A ladder of bounds on the lowest ¹Σ⁺, ³Σ⁺ and ³Π levels of LiHeH⁴⁺ (line, R = 0.8 bohr)

Two electrons move in the continuum around fixed nuclei: Li, H and He lie on a line in that order, with spacing R, where R = 0.8. In atomic units Ĥ = h₁ + h₂ + 1/r₁₂, with h = −∇²/2 − 3/r_Li − 1/r_H − 2/r_He. Energies omit the nuclear repulsion, 2/0.8 + 3/0.8 + 6/1.6 = 10. The point group is C∞v, of whose rotations about the z axis only multiples of 45° are used to sort the states. In each of the sectors ¹Σ⁺ (totally symmetric), ³Σ⁺ and ³Π (transforming like x), the levels are E₀ ≤ E₁ ≤ …, with each multiplet counted once. Enclose E₀.

Bounds are rounded outwards (lower ones and ρ down, upper ones up). Percentage gaps come from the printed numbers.

The simplest bound unites the centres. With the hydrogen-like g_A = −∇²/2 − 6/r_A, h = (1/2)g_Li + (1/6)g_H + (1/3)g_He, so dropping the repulsion and filling each g's shells gives at least −36 for singlets (1s²) and −22.5 for triplets (1s 2s). The states of h below −0.91 are counted by the eigenvalues above 1 of its Birman–Schwinger kernel. Expanding that in 1950 Sturmians, with a bound on the rest, shows that eigenvalue number 30 is at most 0.975, so there are only 29: 9×σ + 6×π + 3×δ + φ. Gaussian orbitals |i⟩ approximate those, and 4×σ + 2×π more allow for correlation. Bounds on their residuals prove h ≥ Σ eᵢ|i⟩⟨i| − 0.91(1 − P), where P projects on all 37. These are the main ones used below, with their radius about the centre of charge, their mean inverse distance from each kind of centre (which shows where they sit) and their e:

orbital | √⟨r²⟩ | ⟨1/r_Li⟩ | ⟨1/r_H⟩ | ⟨1/r_He⟩ | e
1σ | 0.788 | 2.83 | 1.46 | 0.73 | −7.140
2σ | 1.01 | 1.03 | 1.43 | 1.98 | −5.129
1π | 1.34 | 0.90 | 0.93 | 0.72 | −3.106
3σ | 1.41 | 0.99 | 1.23 | 1.12 | −2.857
4σ | 1.8 | 0.88 | 0.67 | 0.61 | −2.515
2π | 1.9 | 0.65 | 0.65 | 0.68 | −2.041
5σ | 2.3 | 0.56 | 0.59 | 0.66 | −2.025
3π | 2.9 | 0.47 | 0.49 | 0.41 | −1.565
4π | 3.0 | 0.40 | 0.40 | 0.41 | −1.175

¹Σ⁺ has 13·14/2 (σ⊗σ) + 8·9/2 (π⊗π) + 3·4/2 (δ⊗δ) + 1·2/2 (φ⊗φ) = 134 configurations. ³Σ⁺ has 13·12/2 (σ⊗σ) + 8·7/2 (π⊗π) + 3·2/2 (δ⊗δ) = 109 configurations. ³Π has 13·8 (σ⊗π) + 8·3 (π⊗δ) + 3·1 (δ⊗φ) = 131 configurations. Without repulsion a configuration has its bare energy, the sum of its e. A state with an electron outside P is only known to lie above −7.140 − 0.91 = −8.050, a ceiling on every bound from these orbitals. Bazley's projection restores part of the repulsion: by Cauchy–Schwarz, 1/r₁₂ is at least the operator that is (Q r₁₂ Q)⁻¹ on a set Q of configurations and 0 elsewhere, so that replacement lowers every level.

Alone in Q, a configuration is lifted by 1/⟨r₁₂⟩, which is less than its true ⟨1/r₁₂⟩, while the others stay at their bare energies. The lowest few are:

sector | configuration | bare | ⟨r₁₂⟩ | bare + 1/⟨r₁₂⟩ | ⟨1/r₁₂⟩
¹Σ⁺ | (1σ)² | −7.140 − 7.140 = −14.280 | 0.7701 | −12.98 | 1.78
¹Σ⁺ | 1σ 2σ | −7.140 − 5.129 = −12.269 | 1.270 | −11.48 | 1.10
¹Σ⁺ | (2σ)² | −5.129 − 5.129 = −10.258 | 1.077 | −9.33 | 1.30
¹Σ⁺ | 1σ 3σ | −7.140 − 2.857 = −9.997 | 1.437 | −9.30 | 1.05
³Σ⁺ | 1σ 2σ | −7.140 − 5.129 = −12.269 | 1.486 | −11.60 | 0.762
³Σ⁺ | 1σ 3σ | −7.140 − 2.857 = −9.997 | 1.534 | −9.35 | 0.812
³Σ⁺ | 1σ 4σ | −7.140 − 2.515 = −9.655 | 1.748 | −9.08 | 0.664
³Σ⁺ | 1σ 5σ | −7.140 − 2.025 = −9.165 | 2.342 | −8.74 | 0.511
³Π | 1σ 1π | −7.140 − 3.106 = −10.246 | 1.461 | −9.56 | 0.806
³Π | 1σ 2π | −7.140 − 2.041 = −9.181 | 1.954 | −8.67 | 0.616
³Π | 1σ 3π | −7.140 − 1.565 = −8.705 | 2.740 | −8.34 | 0.451
³Π | 1σ 4π | −7.140 − 1.175 = −8.315 | 2.958 | −7.98 | 0.399

With Q made of all configurations of the lowest orbitals (37 s in all), each sector's first two levels are bounded as follows:

orbitals | size of Q in ¹Σ⁺ | E₀ ≥ | E₁ ≥ | size of Q in ³Σ⁺ | E₀ ≥ | E₁ ≥ | size of Q in ³Π | E₀ ≥ | E₁ ≥
1 | 1 | −12.982 | −12.269 | 0 | −12.269 | −9.997 | 0 | −10.246 | −9.181
2 | 3 | −12.946 | −11.407 | 1 | −11.596 | −9.997 | 0 | −10.246 | −9.181
4 | 4 | −12.939 | −11.406 | 1 | −11.596 | −9.997 | 2 | −9.562 | −9.181
5 | 7 | −12.929 | −11.370 | 3 | −11.566 | −9.655 | 3 | −9.560 | −9.181
8 | 13 | −12.901 | −11.356 | 7 | −11.564 | −9.318 | 8 | −9.545 | −8.705
13 | 22 | −12.894 | −11.345 | 13 | −11.560 | −9.311 | 18 | −9.530 | −8.652
18 | 47 | −12.885 | −11.337 | 34 | −11.556 | −9.293 | 36 | −9.528 | −8.647
29 | 73 | −12.881 | −11.333 | 54 | −11.554 | −9.291 | 75 | −9.522 | −8.635
33 | 101 | −12.842 | −11.313 | 79 | −11.545 | −9.271 | 101 | −9.516 | −8.620
37 | 134 | −12.779 | −11.267 | 109 | −11.534 | −9.248 | 131 | −9.497 | −8.616

For a normalized ψ of K symmetrized correlated Gaussians, λ = ⟨Ĥ⟩ is an upper bound and r = (Ĥ − λ)ψ is the residual. If λ < ρ ≤ E₁, then (Ĥ − E₀)(Ĥ − ρ) ≥ 0, which gives Temple's E₀ ≥ λ − ‖r‖²/(ρ − λ). Even with half its kinetic energy, h is certified to stay above −12.4. So with T the electrons' kinetic energy and any s > 0, Ĥ + c ≥ (T + s)/2 for c = 24.8 + s/2. Dividing the product by Ĥ + c discounts the residual's short wavelengths, and gives the weighted bound E₀ ≥ λ − μ(ρ + c)/(ρ − λ) for a certified μ ≥ 2⟨r|(T + s)⁻¹|r⟩. Both norms are rounded up far enough to cover the rounding of λ.

¹Σ⁺ has ρ = −11.267, s = 5 and c = 27.3:

K | λ | ‖r‖² | μ | Temple's bound | weighted bound | seconds
4 | −12.506 | 25.4 | 0.270 | −33.1 | −16.000 | 0.2
8 | −12.624 | 17.5 | 0.114 | −25.6 | −13.971 | 0.4
16 | −12.665 | 10.9 | 0.0288 | −20.47 | −12.996 | 0.7
32 | −12.6764 | 5.87 | 0.00552 | −16.85 | −12.7392 | 1.6
64 | −12.67840 | 2.14 | 0.000602 | −14.20 | −12.68524 | 4.4
128 | −12.678614 | 0.813 | 4.76×10⁻⁵ | −13.255 | −12.679155 | 12
256 | −12.6786303 | 0.338 | 4.55×10⁻⁶ | −12.919 | −12.6786820 | 37

In the last row ρ − λ = 1.4116303, so the weighted bound subtracts 4.55×10⁻⁶·16.033/1.4116303 ≤ 0.0000517.

³Σ⁺ has ρ = −9.248, s = 5 and c = 27.3:

K | λ | ‖r‖² | μ | Temple's bound | weighted bound | seconds
4 | −11.363 | 22.3 | 0.243 | −22.0 | −13.438 | 0.09
8 | −11.468 | 15.4 | 0.0917 | −18.41 | −12.214 | 0.2
16 | −11.510 | 9.20 | 0.0243 | −15.58 | −11.704 | 0.4
32 | −11.5197 | 5.07 | 0.00499 | −13.76 | −11.5594 | 0.9
64 | −11.52170 | 1.71 | 0.000527 | −12.274 | −11.52589 | 3.3
128 | −11.521904 | 0.756 | 4.51×10⁻⁵ | −11.855 | −11.522263 | 11
256 | −11.5219182 | 0.379 | 6.91×10⁻⁶ | −11.689 | −11.5219731 | 40

In the last row ρ − λ = 2.2739182, so the weighted bound subtracts 6.91×10⁻⁶·18.052/2.2739182 ≤ 0.0000549.

³Π has ρ = −8.616, s = 5 and c = 27.3 (its Gaussians also reach ³Φ, which Bazley's bound puts above −8.050):

K | λ | ‖r‖² | μ | Temple's bound | weighted bound | seconds
4 | −9.360 | 15.7 | 0.156 | −30.5 | −13.278 | 0.3
8 | −9.447 | 10.5 | 0.0568 | −22.1 | −10.725 | 0.6
16 | −9.472 | 5.64 | 0.0157 | −16.07 | −9.815 | 1.2
32 | −9.4799 | 3.01 | 0.00327 | −12.97 | −9.5507 | 3.0
64 | −9.4811 | 1.36 | 0.000539 | −11.06 | −9.4928 | 6.9
128 | −9.48137 | 0.845 | 0.000120 | −10.458 | −9.48397 | 19
256 | −9.481407 | 0.343 | 2.55×10⁻⁵ | −9.878 | −9.481958 | 58

In the last row ρ − λ = 0.865407, so the weighted bound subtracts 2.55×10⁻⁵·18.684/0.865407 ≤ 0.000551.

Here are the lower bounds together. In brackets is each one's gap to the best upper bound, relative to the ionization energy (the ion's ground energy, from a separate trial function, less this level's upper bound: −7.138 + 12.678 = 5.540 for ¹Σ⁺, −7.138 + 11.521 = 4.383 for ³Σ⁺, −7.138 + 9.481 = 2.343 for ³Π).

method | ¹Σ⁺ | ³Σ⁺ | ³Π
united centres | −36 (421%) | −22.5 (250%) | −22.5 (556%)
bare | −14.280 (29%) | −12.269 (17%) | −10.246 (33%)
Bazley, one configuration | −12.982 (5.5%) | −11.596 (1.7%) | −9.562 (3.4%)
Bazley, 37 orbitals | −12.779 (1.8%) | −11.534 (0.28%) | −9.497 (0.67%)
Temple | −12.919 (4.3%) | −11.689 (3.8%) | −9.878 (17%)
weighted | −12.6786820 (0.00093%) | −11.5219731 (0.0013%) | −9.481958 (0.024%)
E₀ ∈ | [−12.6786820, −12.6786303] | [−11.5219731, −11.5219182] | [−9.481958, −9.481407]

³Σ⁺ − ¹Σ⁺ is in [1.1566572, 1.1567638], and the first row whose bound on ³Σ⁺ proves that order is "bare". ³Π − ¹Σ⁺ is in [3.1966723, 3.1972750], and the first row whose bound on ³Π proves that order is "bare". Adding 10 for the centres puts ¹Σ⁺ above −2.679, at least 4.543 above separated ground-state Li⁺ + He²⁺ + H⁺ (at most −(3 − 5/16)² ≤ −7.222, by a screened 1s² trial function). Adding 10 for the centres puts ³Σ⁺ above −1.522, at least 4.978 above separated ground-state Li²⁺ + He⁺ + H⁺ (−9/2 − 2 = −6.5). The lowest triplet is ³Σ⁺, as the same methods give ³Π ≥ −9.481958, ³Δ ≥ −8.399 and at least −8.050 in every other sector. The last trial functions have these means, which are not bounds (Σ runs over the electrons, and equivalent centres are averaged):

state | kinetic energy | r₁₂ | 1/r₁₂ | Σ1/r_Li | Σ1/r_H | Σ1/r_He
¹Σ⁺ | 7.002 | 0.958 | 1.412 | 4.896 | 3.000 | 1.702
³Σ⁺ | 7.489 | 1.55 | 0.722 | 3.811 | 2.779 | 2.760
³Π | 5.784 | 1.63 | 0.719 | 3.588 | 2.314 | 1.454